Thermal correlation of the spin-½ XY ferromagnet in a field on the square lattice at T = 5

The infinite square lattice has a site at each integer (x,y). Bonds join sites that differ by (1,0) or (0,1). Each site has Pauli matrices X, Y, Z, and H is the sum of −XᵢXⱼ − YᵢYⱼ over bonds and −Zᵢ over sites. Bound ⟨X₁X₂⟩, where spin 1 is on the site at (0,0) and spin 2 is on the site at (1,0), in any equilibrium state at temperature T = 5 that has all of H's symmetries.

Bounds are rounded outwards (lower ones down, upper ones up), unless marked "about". Gaps come from the printed numbers.

In equilibrium no local operator a can lower the free energy, which gives the energy–entropy balance ⟨a†[H,a]⟩/T ≥ ⟨a†a⟩ ln(⟨a†a⟩/⟨aa†⟩). The right side is convex, and so at least its tangent (1 + t)⟨a†a⟩ − c⟨aa†⟩ whenever c ≥ eᵗ.

Number the nearby sites 3 = (−1,0), 4 = (0,1), 5 = (0,−1), 6 = (2,0), 7 = (1,1), 8 = (1,−1). Then [H, X₁] = 2iZ₁Y₂ + 2iZ₁Y₃ + 2iZ₁Y₄ + 2iZ₁Y₅ − 2iY₁ and [H, Z₁] = 2iY₁X₂ + 2iY₁X₃ − 2iX₁Y₂ − 2iX₁Y₃ + 2iY₁X₄ + 2iY₁X₅ − 2iX₁Y₄ − 2iX₁Y₅, and so on. Symmetry, with complex conjugation, reduces the averages needed below to m₁ = ⟨X₁X₂⟩, m₂ = ⟨Z₁Z₂⟩, m₃ = ⟨X₂X₃⟩ and m₄ = ⟨X₂X₄⟩. Each inequality is scaled to whole numbers.

For a lower bound:
a = Z₂ has ⟨a†a⟩ = 1, ⟨aa†⟩ = 1 and ⟨a†[H,a]⟩ = 16m₁, and with t = 0, c = 1 gives m₁ ≥ 0.
So m₁ ≥ 0.

For an upper bound:
a = X₁X₂ + Y₁Y₂ + Z₁Z₂ has ⟨a†a⟩ = 3 − 4m₁ − 2m₂, ⟨aa†⟩ = 3 − 4m₁ − 2m₂ and ⟨a†[H,a]⟩ = 48m₁ − 16m₃ − 32m₄, and with t = 0, c = 1 gives 3m₁ − m₃ − 2m₄ ≥ 0.
a = X₂ + X₁ + iY₁Z₂ + iZ₁Y₂ has ⟨a†a⟩ = 4 + 8m₁ − 4m₂, ⟨aa†⟩ = 4 + 4m₂ and ⟨a†[H,a]⟩ = 8 + 64m₁ − 8m₂ + 16m₃ + 32m₄, and with t = 3/2, c = 9/2 gives 12 − 9m₁ + 33m₂ + 4m₃ + 8m₄ ≥ 0.
a = Z₂ + iX₁Y₂ − iY₁X₂ − Z₁ has ⟨a†a⟩ = 4 + 8m₁ − 4m₂, ⟨aa†⟩ = 4 − 8m₁ − 4m₂ and ⟨a†[H,a]⟩ = 16 + 80m₁ − 16m₂ + 16m₃ + 32m₄, and with t = 2, c = 15/2 gives 53 − 170m₁ − 53m₂ + 8m₃ + 16m₄ ≥ 0.
Added with weights 68, 8, 5, these make 361 − 718m₁ − m₂ + 4m₃ + 8m₄ ≥ 0. As no m exceeds 1 in size, m₁ ≤ 187/359, about 0.521.

Imposing this for every a on k connected sites, at 12 equally spaced t up to ±1.375, with stationarity and positive density matrices on k + 1 sites, is a semidefinite program. Gaps are relative to the last interval's midpoint, 0.249.
k | shapes of k sites | unknown averages | m₁ ≥ | m₁ ≤ | gap | time
1 | 1 | 3 | −0.001 | 1.000 | 402% | 0.09 s
2 | 1 | 13 | 0.080 | 0.517 | 176% | 0.2 s
3 | 2 | 75 | 0.099 | 0.398 | 120% | 3 s

At k = 3, the range is [−0.641, 0.641] without the balance inequalities, [0.099, 0.633] with only the negative t, [0.085, 0.398] with only the positive t, and [0.096, 0.451] with four t up to ±1.125. Leaving out stationarity changes neither end by as much as 0.001. At other temperatures, with the t spaced to suit, it is [0.042, 0.060] at T = 20, [0.070, 0.149] at T = 10, [0.120, 0.636] at T = 5/2 and [0.126, 0.640] at T = 5/4.